The equation of state of the Hubbard model on the dimerized chain

Spin-½ electrons move on an infinite one-dimensional lattice with sites A and B in each cell. Each cell's bonds, with the far end's cell offset in brackets, are of two types:
  α (strong): A–B, with t = 1
  β (weak): B–A(1), with t = 0.5
Each site has two bonds.

  H = −Σ_bonds t T_ij + Σ_sites U d_i,

with T_ij = Σ_σ (c†_iσ c_jσ + h.c.), n_i = n_i↑ + n_i↓ and d_i = n_i↑ n_i↓. Here U = 4. Let e(n) be the ground-state energy per site at n electrons per site. What do bounds on it prove about the chemical potential, the charge gap at n = 1/2 and phase separation?

Bounds are rounded outwards (lower ones down, upper ones up), and the lines' intercepts down; a tiny safety margin can shift even round values. Percentages come from the printed numbers.

Lower bounds come from Anderson's argument. In a symmetry-averaged state equivalent terms have equal means, so one cell of H − μ Σ n_i has the same mean as any cluster operator h with the same total coefficient for each type of term. That mean is at least the lowest level of h over all particle numbers. All sites are equivalent. The coefficients are optimized on the sites A0 B0 A1 B1, and then on A0 B0 A1 B1 A2 B2 A3 B3, there with T_ij and S_i·S_j allowed on further pairs (S_i the spin at i), in 8 s a point. Sites are named by position, so B1 is site B of cell 1. Upper bounds are from matrix-product states of bond dimension up to 56. The gap between the two is given relative to the energy that the upper bound gains over uncorrelated sites, filled at random so as to minimize just the on-site terms.

At n = 1/2, with sites numbered from 1 as listed, the coefficients on four sites, at μ = −0.19, round to
  h = −(T_12 + T_34)/2 − 0.5 T_23 + 1.7(d_1 + d_4)/2 + 6.3(d_2 + d_3)/2 + 0.38(n_2 + n_3)/2.
With 0, 1, 2, … electrons the lowest levels are about 0.00, −0.68, −1.074, −1.072, −0.84, 0.30, 1.59, 4.84, 8.76. The proved minimum gives e ≥ [−1.0741 − 0.19]/2 ≥ −0.6321.

The table's other lower bounds, including all those on 8 sites, come from separate certificates that are not shown. Unless stated otherwise, what follows uses the better lower bound in each row. Each certificate holds at every density, as a line of slope μ below e(n).
n | lower bound, 4 sites | lower bound, 8 sites | upper bound | uncorrelated sites | gap | the better bound's line
1/6 | −0.2501 | −0.2449 | −0.2413 | 0 | 1.5% | −0.0178 − 1.363n
1/4 | −0.3751 | −0.3562 | −0.3478 | 0 | 2.4% | −0.0555 − 1.203n
1/3 | −0.4639 | −0.4477 | −0.4401 | 0 | 1.7% | −0.0991 − 1.046n
1/2 | −0.6321 | −0.5867 | −0.5762 | 0 | 1.8% | −0.3312 − 0.511n
2/3 | −0.6440 | −0.6141 | −0.6017 | 0 | 2.1% | −0.6701 + 0.084n
3/4 | −0.6378 | −0.6015 | −0.5855 | 0 | 2.7% | −0.8295 + 0.304n
1 | −0.4707 | −0.4474 | −0.4468 | 0 | 0.13% | −2.4454 + 1.998n
7/6 | 0.0784 | 0.1063 | 0.1157 | 0.6667 | 1.7% | −3.9257 + 3.456n
5/4 | 0.3622 | 0.3985 | 0.4145 | 1.0000 | 2.7% | −4.1903 + 3.671n
Exactly, e(0) = 0 and e(2) = 4.

Since e is convex, its slopes on either side of n lie between those of any chords to a lower and a higher density. The best chords give:
  n = 1/6: μ ≥ (−0.2449 − 0)/(1/6) ≥ −1.47 and μ ≤ (−0.3478 + 0.2449)/(1/12) ≤ −1.23
  n = 1/4: μ ≥ (−0.3562 + 0.2413)/(1/12) ≥ −1.38 and μ ≤ (−0.4401 + 0.3562)/(1/12) ≤ −1.00
  n = 1/3: μ ≥ (−0.4477 + 0.3478)/(1/12) ≥ −1.20 and μ ≤ (−0.5762 + 0.4477)/(1/6) ≤ −0.77
  n = 1/2: μ ≥ (−0.5867 + 0.4401)/(1/6) ≥ −0.88 and μ ≤ (−0.6017 + 0.5867)/(1/6) ≤ −0.09
  n = 2/3: μ ≥ (−0.6141 + 0.5762)/(1/6) ≥ −0.23 and μ ≤ (−0.5855 + 0.6141)/(1/12) ≤ 0.35
  n = 3/4: μ ≥ (−0.6015 + 0.6017)/(1/12) ≥ 0.00 and μ ≤ (−0.4468 + 0.6015)/0.25 ≤ 0.62
  n = 1: μ ≥ (−0.4474 + 0.5855)/0.25 ≥ 0.55 and μ ≤ (0.1157 + 0.4474)/(1/6) ≤ 3.38
  n = 7/6: μ ≥ (0.1063 + 0.4468)/(1/6) ≥ 3.31 and μ ≤ (0.4145 − 0.1063)/(1/12) ≤ 3.70
  n = 5/4: μ ≥ (0.3985 − 0.1157)/(1/12) ≥ 3.39 and μ ≤ (4 − 0.3985)/0.75 ≤ 4.81
The charge gap at n = 1/2, the jump of the slope, is at most −0.09 + 0.88 = 0.79. Chords cannot show that it is positive.

If two densities coexist, e is linear between them. That rules out these pairs, and any that enclose them:
  0 and 1/4: mixed with weights 1/3 and 2/3, they have energy at least −0.2375, but e(1/6) ≤ −0.2413;
  1/6 and 1/3: mixed with weights 1/2 and 1/2, they have energy at least −0.3463, but e(1/4) ≤ −0.3478;
  1/4 and 1/2: mixed with weights 2/3 and 1/3, they have energy at least −0.4331, but e(1/3) ≤ −0.4401;
  1/3 and 2/3: mixed with weights 1/2 and 1/2, they have energy at least −0.5309, but e(1/2) ≤ −0.5762;
  1/2 and 3/4: mixed with weights 1/3 and 2/3, they have energy at least −0.5966, but e(2/3) ≤ −0.6017;
  2/3 and 1: mixed with weights 3/4 and 1/4, they have energy at least −0.5725, but e(3/4) ≤ −0.5855;
  3/4 and 7/6: mixed with weights 2/5 and 3/5, they have energy at least −0.1769, but e(1) ≤ −0.4468;
  1 and 5/4: mixed with weights 1/3 and 2/3, they have energy at least 0.1165, but e(7/6) ≤ 0.1157;
  7/6 and 2: mixed with weights 9/10 and 1/10, they have energy at least 0.4956, but e(5/4) ≤ 0.4145.

At a given μ the density minimizes e − μn. A line a + sn and a trial value Φ of e − μn then require a + (s − μ)n ≤ Φ.
  At μ = −0.5 the state with n = 1/2 reaches −0.3262, so n ≥ (−0.3262 + 0.0991)/(−1.046 + 0.5) ≥ 0.41 and n ≤ (−0.3262 + 0.6701)/(0.084 + 0.5) ≤ 0.59.
  At μ = 0.5 the state with n = 3/4 reaches −0.9605, so n ≥ (−0.9605 + 0.6701)/(0.084 − 0.5) ≥ 0.69 and n ≤ (−0.9605 + 2.4454)/(1.998 − 0.5) ≤ 1.00.
  At μ = 1.5 the state with n = 1 reaches −1.9468, so n ≥ (−1.9468 + 0.8295)/(0.304 − 1.5) ≥ 0.93 and n ≤ (−1.9468 + 2.4454)/(1.998 − 1.5) ≤ 1.01.
  At μ = 2.5 the state with n = 1 reaches −2.9468, so n ≥ (−2.9468 + 2.4454)/(1.998 − 2.5) ≥ 0.99 and n ≤ (−2.9468 + 3.9257)/(3.456 − 2.5) ≤ 1.03.